Checking a proposed bound for a multi-spin Ising model in a transverse field on an open chain of four sites

Each site has a spin ½ with Pauli matrices X, Y, Z, and a string is a product of these. A bound on the lowest eigenvalue E₀ is claimed by adding the numbered lines. Is the proof sound, and is the claim true?
  (a) H = −Z₁Z₂Z₃ − Z₂Z₃Z₄ − 4X₁ − X₂ − X₃ − 4X₄
    (1) −4X₁ − Z₁Z₂Z₃ ≥ −√17, as these anticommute
    (2) −X₂ ≥ −1
    (3) −4X₄ − Z₂Z₃Z₄ ≥ −√17, as these anticommute
    Claim: E₀ ≥ −1 − 2√17
  (b) H = 2Z₁Z₂Z₃ + 2Z₂Z₃Z₄ − X₁ − 3X₂ − 3X₃ − X₄
    (1) −X₁ ≥ −1
    (2) −3X₂ + 2Z₁Z₂Z₃ ≥ −3, as when one string is ±1 the rest have mean 0
    (3) −3X₃ + 2Z₂Z₃Z₄ ≥ −3, as when one string is ±1 the rest have mean 0
    (4) −X₄ ≥ −1
    Claim: E₀ ≥ −8
  (c) H = −Z₁Z₂Z₃ − Z₂Z₃Z₄ − 2X₁ − 4X₂ − 4X₃ − 2X₄
    (1) −2X₁ ≥ −2
    (2) −4X₂ − Z₁Z₂Z₃ ≥ −√17, as these anticommute
    (3) −4X₃ − Z₂Z₃Z₄ ≥ −√17, as these anticommute
    (4) −2X₄ ≥ −2
    Claim: E₀ ≥ −4 − 2√17

Proved bounds are rounded outwards (lower ones down, upper ones up). Percentages come from the rounded numbers as printed.

(a) Line by line:
(1) (−4X₁ − Z₁Z₂Z₃)² = 17, so the minimum is −√17.
(2) (−X₂)² = 1, so the minimum is −1.
(3) (−4X₄ − Z₂Z₃Z₄)² = 17, so the minimum is −√17.
The left sides add up to H − (−X₃), not to H. With the missing term bounded by its size, the argument proves only E₀ ≥ −√17 − 1 − √17 − 1 = −2 − 2√17 ≥ −10.2463, against the claimed −1 − 2√17 ≈ −9.2462.

For an upper bound, start from the state with X₁ = X₂ = X₃ = X₄ = 1. With c = cos θ and s = sin θ, U = exp(iθG/2) has U†PU = cP + i·sPG if P anticommutes with G. Apply U in turn for
  G = Z₂Z₃Y₄, c₁ = 40/41, s₁ = 9/41
  G = Y₁Z₂Z₃, c₂ = 40/41, s₂ = 9/41
Only products of the fixed strings have nonzero means in the starting state, so ⟨Z₁Z₂Z₃⟩ = s₂ = 9/41, ⟨Z₂Z₃Z₄⟩ = s₁ = 9/41, ⟨X₁⟩ = c₂ = 40/41, ⟨X₂⟩ = ⟨X₃⟩ = c₁c₂ = 1600/1681, ⟨X₄⟩ = c₁ = 40/41. This gives ⟨H⟩ = −9/41 − 9/41 − 4·(40/41) − 1600/1681 − 1600/1681 − 4·(40/41) ≤ −10.1475. That is below the claimed bound, so the claim is false.

Hence −10.2463 ≤ E₀ ≤ −10.1475, a gap of 0.97% of the trial energy's depth below the spectrum's mean (at 0). Numerically (uncertified) E₀ ≈ −10.1661, so the lower bound has 81% of the slack.

(b) Line by line:
(1) (−X₁)² = 1, so the minimum is −1.
(2) (−3X₂ + 2Z₁Z₂Z₃)² = 13, so the minimum is −√13, not −3. It is reached where no one string is ±1.
(3) (−3X₃ + 2Z₂Z₃Z₄)² = 13, so the minimum is −√13, not −3. It is reached where no one string is ±1.
(4) (−X₄)² = 1, so the minimum is −1.
The left sides add up to H. With lines (2) and (3) corrected, the argument proves only E₀ ≥ −1 − √13 − √13 − 1 = −2 − 2√13 ≥ −9.2112, against the claimed −8.

For an upper bound, start from the state with X₁ = X₂ = X₃ = X₄ = 1. Apply U in turn for
  G = Z₂Z₃Y₄, c₁ = 24/25, s₁ = −7/25
  G = Y₁Z₂Z₃, c₂ = 24/25, s₂ = −7/25
Then ⟨Z₁Z₂Z₃⟩ = s₂ = −7/25, ⟨Z₂Z₃Z₄⟩ = s₁ = −7/25, ⟨X₁⟩ = c₂ = 24/25, ⟨X₂⟩ = ⟨X₃⟩ = c₁c₂ = 576/625, ⟨X₄⟩ = c₁ = 24/25. This gives ⟨H⟩ = 2·(−7/25) + 2·(−7/25) − 24/25 − 3·(576/625) − 3·(576/625) − 24/25 = −8.5696. That is below the claimed bound, so the claim is false.

Hence −9.2112 ≤ E₀ ≤ −8.5696, a gap of 7.5% of the trial energy's depth below the spectrum's mean (at 0). Numerically E₀ ≈ −8.6207, so the lower bound has 92% of the slack.

(c) Line by line:
(1) (−2X₁)² = 4, so the minimum is −2.
(2) (−4X₂ − Z₁Z₂Z₃)² = 17, so the minimum is −√17.
(3) (−4X₃ − Z₂Z₃Z₄)² = 17, so the minimum is −√17.
(4) (−2X₄)² = 4, so the minimum is −2.
The left sides add up to H. So the proof is sound, and E₀ ≥ −4 − 2√17 ≥ −12.2463.

For an upper bound, take these blocks side by side (unnormalized, with Z = 1 on ↑):
  7|↑↑↑⟩ + 6|↑↑↓⟩ + 6|↑↓↑⟩ + 7|↑↓↓⟩ + 6|↓↑↑⟩ + 7|↓↑↓⟩ + 7|↓↓↑⟩ + 6|↓↓↓⟩ on sites 1, 2 and 3, with ⟨X₁⟩ = ⟨X₂⟩ = ⟨X₃⟩ = 84/85, ⟨Z₂Z₃⟩ = 0, ⟨Z₁Z₂Z₃⟩ = 13/85
  |↑⟩ + |↓⟩ on site 4, with ⟨X₄⟩ = 1, ⟨Z₄⟩ = 0
A term's mean is the product of its parts' means in the blocks. This gives ⟨H⟩ = −13/85 − 2·(84/85) − 4·(84/85) − 4·(84/85) − 2 = −1023/85 ≤ −12.0352.

Hence −12.2463 ≤ E₀ ≤ −12.0352, a gap of 1.8% of the trial energy's depth below the spectrum's mean (at 0). Numerically E₀ ≈ −12.1007, so the lower bound has 69% of the slack.